Seven particles with a nuclear force without exchange: the lowest level of each permutation symmetry

Seven particles of equal mass move in the three-dimensional continuum at zero total momentum, with H = Σpᵢ²/2m + Σv(rᵢⱼ) over 21 pairs and v(r) = 145 exp(−(r/0.82)²) − 83 exp(−(r/1.6)²). Units are MeV and fm, with ħ²/m = 41.47. Functions of their positions are sorted by Young diagrams, from the symmetric [7] to the antisymmetric [1,1,1,1,1,1,1]. Bound the bottom E of the spectrum for each diagram with at most four columns (as spin and isospin require of nucleons). Which orderings follow?

Bounds are rounded outwards (lower ones down, upper ones up). Gaps come from the printed numbers.

Pairs. At zero total momentum H is the sum over pairs of ap² + v with a = 82.94/7 (Hall–Post), so an even pair is above that operator's lowest even level, and an odd pair above its lowest odd one (0 if there is none). These are at least −10.05 and −1.13. On average, even pairs outnumber odd ones by the diagram's content, Σ(column − row).
Stars. H is also half the sum, over each choice of a central particle, of the others moving independently around it in ap² + v with a = 41.47/6 (Lévy-Leblond). They must fill its levels as if each column of the diagram were one kind of fermion. Let Fₙ be the sum of the lowest n states; labels such as 1p count the levels within a partial wave. A column of length n then contributes [(7 − n)Fₙ + nFₙ₋₁]/2. The lowest states are at or above −14.08 (1s), −7.53 (1p ×3) and 0 (the continuum).
diagram | content | even, odd pairs | pairs: E ≥
[4,3] | 6 | 13.5, 7.5 | −144.2
[4,2,1] | 3 | 12, 9 | −130.8
[4,1,1,1] | 0 | 10.5, 10.5 | −117.4
[3,3,1] | 1 | 11, 10 | −121.9
[3,2,2] | −1 | 10, 11 | −113.0
[3,2,1,1] | −3 | 9, 12 | −104.1
[3,1,1,1,1] | −7 | 7, 14 | −86.2
[2,2,2,1] | −6 | 7.5, 13.5 | −90.7
[2,2,1,1,1] | −9 | 6, 15 | −77.3
[2,1,1,1,1,1] | −14 | 3.5, 17.5 | −55.0
[1,1,1,1,1,1,1] | −21 | 0, 21 | −23.8
Stars beat pairs for none of these; for [1,1,1,1,1,1,1] they give 3.5 F₆ ≥ −128.4.

Upper bounds come from one determinant for each column, a product that has exactly that symmetry because the columns fill nested sets of oscillator orbitals, the lowest being exp(−r²/2s), filled in the order x, y, z, xx, xy, xz, yy, …. With Q quanta, their internal kinetic energy is 41.47(Q + 9)/2s, and their potential energy is a sum of Talmi integrals Iₖ, the means of v in the densities r²ᵏ exp(−r²/2s). The gap to the best lower bound is relative to the size of the lower bound. Where no s binds, separated particles give 0.
diagram | Q | ⟨V⟩ | s | E ≤ | gap
[4,3] | 3 | (51/4)I₀ + 6I₁ + (9/4)I₂ | 1.39 | −91.2 | 37%
[4,2,1] | 3 | (23/2)I₀ + (17/2)I₁ + I₂ | 1.33 | −92.2 | 30%
[4,1,1,1] | 3 | (21/2)I₀ + (21/2)I₁ | 1.29 | −93.3 | 21%
[3,3,1] | 4 | (39/4)I₀ + (17/2)I₁ + (11/4)I₂ | 1.38 | −60.9 | 50%
[3,2,2] | 4 | 9I₀ + 10I₁ + 2I₂ | 1.34 | −61.5 | 46%
[3,2,1,1] | 4 | (33/4)I₀ + (23/2)I₁ + (5/4)I₂ | 1.3 | −62.2 | 40%
[3,1,1,1,1] | 5 | (27/4)I₀ + (109/8)I₁ − 2I₂ + (21/8)I₃ | 1.39 | −35.8 | 58%
[2,2,2,1] | 5 | 6I₀ + (25/2)I₁ + (5/2)I₂ | 1.32 | −31.3 | 65%
[2,2,1,1,1] | 6 | (81/16)I₀ + (231/16)I₁ − (33/16)I₂ + (57/16)I₃ | 1.48 | −6.9 | 91%
[2,1,1,1,1,1] | 7 | (25/8)I₀ + (67/4)I₁ − (35/8)I₂ + (11/2)I₃ | – | 0 | –
[1,1,1,1,1,1,1] | 9 | (157/8)I₁ − (31/4)I₂ + (73/8)I₃ | – | 0 | –

What follows. The bounds order 23 of the 55 pairs of diagrams, through chains of these steps: [4,3], [4,2,1] and [4,1,1,1] are below [3,1,1,1,1], [2,2,2,1], [2,2,1,1,1] and [2,1,1,1,1,1]; [3,3,1], [3,2,2] and [3,2,1,1] are below [2,1,1,1,1,1] and [1,1,1,1,1,1,1]; [3,1,1,1,1] and [2,2,2,1] are below [1,1,1,1,1,1,1].